Is there a complete gap above band 1 of a hexagonal lattice with space group P3̄?

An atom in the infinite continuum has H = −∇² + V with

V = −0.6 [cos(x + z) + cos(y − z) + cos(x − y − z)] − 0.5 [cos(2x − y + z) + cos(x − 2y − z) + cos(x + y − z)].

The coordinates are the phases bᵢ·r of the cell's reciprocal basis, so ∇² = ∂x² + ∂x∂y + ∂y² + 0.5∂z², with energies in units of ħ²b₁²/2m. Reciprocal vectors G = (h, j, l) have integer entries, and |G|² = h² + hj + j² + 0.5l². Bound Δ = min E₂(k) − max E₁(k), over the whole Brillouin zone of the primitive cell. Γ is the point k = 0.

Bounds are rounded outwards (lower ones down, upper ones up), and squared distances are rounded up. Percentages and bounds on Δ come from the printed numbers, unless marked “before rounding” or “by slope”.

Term by term, V ≥ v = −(0.6×3 + 0.5×3) = −3.3. Treated as separate oscillators (uncertified), the wells give Δ ≈ 0.52.

well at (in units of π) | per primitive cell | V | curvatures κ | quanta √(2κ) | lowest level
(0, 0, 0) | 1 | −3.30 | 1.65, 3.15, 3.15 | 1.82, 2.51, 2.51 | 0.12
(0.81, 0.14, 0.66) | 6 | −1.72 | 0.722, 1.56, 2.74 | 1.20, 1.77, 2.34 | 0.94
(4/3, 2/3, 0.38) | 2 | −1.67 | 0.835, 1.37, 1.37 | 1.29, 1.66, 1.66 | 0.64

Symmetry and time reversal leave 1/6 of the zone, a polyhedron with corners A = (0, 0, 1/2), A′ = (0, 0, −1/2), (2/3, −1/3, 1/2), (2/3, −1/3, −1/2), (1/3, 1/3, 1/2) and (1/3, 1/3, −1/2), where |k|² ≤ 11/24. Plane waves up to a cutoff give upper bounds. On the rest H(k) ≥ d(G) = (|G| − |k|max)² − 3.3. If every d exceeds 0, subtracting Σ V|G⟩⟨G|V/(d) over them (Schur) gives a lower matrix, whose levels below 0 are lower bounds at every k. Where a coarse search puts the edges, the two matrices give:

G² up to | waves | least d | E₁ at H = (2/3, −1/3, 1/2) | E₂ at A
2 | 23 | (√3 − 0.677)² − 3.3 ≈ −2.2 | ≤ −0.107, no lower bound | ≤ −0.136, no lower bound
4.5 | 73 | (√5 − 0.677)² − 3.3 ≈ −0.9 | ≤ −0.388, no lower bound | ≤ −0.232, no lower bound
7.5 | 157 | (√8 − 0.677)² − 3.3 ≈ 1.3 | [−0.529, −0.472] | [−0.2686, −0.2594]
11.5 | 273 | (√12 − 0.677)² − 3.3 ≈ 4.5 | [−0.4940, −0.4885] | [−0.26187, −0.26158]
16 | 443 | (√16.5 − 0.677)² − 3.3 ≈ 8.2 | [−0.49161, −0.49115] | [−0.261734, −0.261675]

With 443 waves, the symmetry points and corners show that Δ ≤ −0.261 + 0.492 = 0.231:

k | levels for V = 0 | E₁ | E₂
Γ | 0, 1/2 (×2) | [−0.543, −0.542] | [−0.190, −0.189]
A | 1/8 (×2) | [−0.527, −0.526] | [−0.262, −0.261]
M = (1/2, 0, 0) | 1/4 (×2) | [−0.500, −0.499] | [−0.173, −0.172]
K = (1/3, 1/3, 0) | 1/3 (×3) | [−0.495, −0.493] | [−0.122, −0.121]
L = (1/2, 0, 1/2) | 3/8 (×4) | [−0.496, −0.495] | [−0.143, −0.142]
H = (2/3, −1/3, 1/2) | 11/24 (×6) | [−0.492, −0.491] | [−0.112, −0.111]

In between, use that H(k) − |k|² is affine in k. Cut the domain into eight cells and freeze the lowest state of each centre. Its energy is at least E₁ and convex in k, so the corners prove E₁ ≤ −0.264:

corners (worst 6 cells) | top Ritz value there
(1/3, −1/6, 0), (2/3, −1/3, 1/2), (2/3, −1/3, −1/2), (1/3, 1/3, −1/2) | −0.464, −0.264, −0.380, −0.270
(1/6, 1/6, 0), (2/3, −1/3, 1/2), (1/3, 1/3, 1/2), (1/3, 1/3, −1/2) | −0.464, −0.271, −0.380, −0.264
(1/6, 1/6, 0), (2/3, −1/3, 1/2), (1/3, −1/6, 0), (1/3, 1/3, −1/2) | −0.483, −0.269, −0.483, −0.268
(1/6, 1/6, 0), A′, (1/3, −1/6, 0), (1/3, 1/3, −1/2) | −0.485, −0.439, −0.452, −0.331
A, (2/3, −1/3, 1/2), (1/3, −1/6, 0), (1/6, 1/6, 0) | −0.439, −0.331, −0.485, −0.453
(1/3, −1/6, 0), A′, (2/3, −1/3, −1/2), (1/3, 1/3, −1/2) | −0.432, −0.428, −0.375, −0.341

For E₂, cut the domain afresh, and in each cell add to the lower matrix a large multiple of the projector on the centre's lowest state. That has rank one, so the least eigenvalue μ is still at most E₂. For any point c, μ − |k − c|² is concave in k, so its least value at the corners bounds the whole cell. With rounded entries this gives E₂ ≥ −0.419:

corners (worst 6 cells) | μ there | c | squared distance to c | least difference
A, (2/3, −1/3, 1/2), (1/3, 1/3, 1/2), (1/3, 1/3, −1/2) | −0.271, −0.130, −0.126, −0.128 | (0.19, 0.1, 0.1) | 0.146, 0.289, 0.189, 0.289 | −0.419
(1/6, 1/6, 0), (2/3, −1/3, 1/2), (1/3, −1/6, 0), (1/3, 1/3, −1/2) | −0.183, −0.134, −0.183, −0.130 | (0.5, 0, 0) | 0.084, 0.209, 0.084, 0.209 | −0.343
(1/3, −1/6, 0), (2/3, −1/3, 1/2), (2/3, −1/3, −1/2), (1/3, 1/3, −1/2) | −0.192, −0.121, −0.120, −0.121 | (0.5, 0, 0) | 0.084, 0.209, 0.209, 0.209 | −0.330
(1/6, 1/6, 0), A′, (1/3, −1/6, 0), (1/3, 1/3, −1/2) | −0.181, −0.273, −0.181, −0.137 | (0.14, 0.05, −0.41) | 0.102, 0.034, 0.127, 0.177 | −0.314
A, (2/3, −1/3, 1/2), (1/3, −1/6, 0), (1/6, 1/6, 0) | −0.275, −0.140, −0.181, −0.181 | (0.2, −0.06, 0.41) | 0.036, 0.169, 0.099, 0.129 | −0.311
(1/3, −1/6, 0), A′, (2/3, −1/3, −1/2), (1/3, 1/3, −1/2) | −0.187, −0.264, −0.128, −0.127 | (0.2, 0, −0.43) | 0.116, 0.043, 0.176, 0.176 | −0.307

Conversely, E₁ ≥ −0.49161 at H = (2/3, −1/3, 1/2) and E₂ ≤ −0.261675 at A, so Δ ≤ 0.229935. The slack is the distance to that, as a share of its size. Now bisect the worst cell repeatedly, each half keeping its parent's bound if that is better. Here the corner values and distances aren't rounded. For comparison, the last column uses only that √(E + 3.3) has slope at most 1 in k, with at least as many cells.

cells | max E₁ ≤ | min E₂ ≥ | Δ ≥ | slack | time | Δ ≥, by slope
3 + 3 | −0.156 | −0.452 | −0.296 | 229% | 0.4 s | −3.728
8 + 8 | −0.264 | −0.417 | −0.153 | 167% | 1.5 s | −2.985
40 + 40 | −0.402 | −0.278 | 0.124 | 46% | 8.1 s | −1.682
200 + 200 | −0.470 | −0.262 | 0.208 | 9.5% | 45 s | −0.839
800 + 200 | −0.4865 | −0.2618 | 0.2247 | 2.3% | 68 s | −0.381

So 0.2247 ≤ Δ ≤ 0.229935, and the gap is complete. Before rounding, the cutoff's uncertainty in the two levels behind the upper bound makes up 9.9% of this interval. Discarding the cells whose bounds rule them out puts the minimum within 0.019 of A, up to symmetry. The oscillator estimate is about 2.3 times the gap.

The same proof at other depths gives:

V scaled by | max E₁ | min E₂ | Δ
0.25 | [0.343, 0.355] | [0.094, 0.095] | [−0.261, −0.248]
0.5 | [0.143, 0.155] | [0.012, 0.014] | [−0.143, −0.129]
0.75 | [−0.139, −0.124] | [−0.109, −0.108] | [0.015, 0.031]
1 | [−0.49161, −0.4865] | [−0.2618, −0.261675] | [0.2247, 0.229935]

The gap opens between 0.5 and 0.75 times this depth.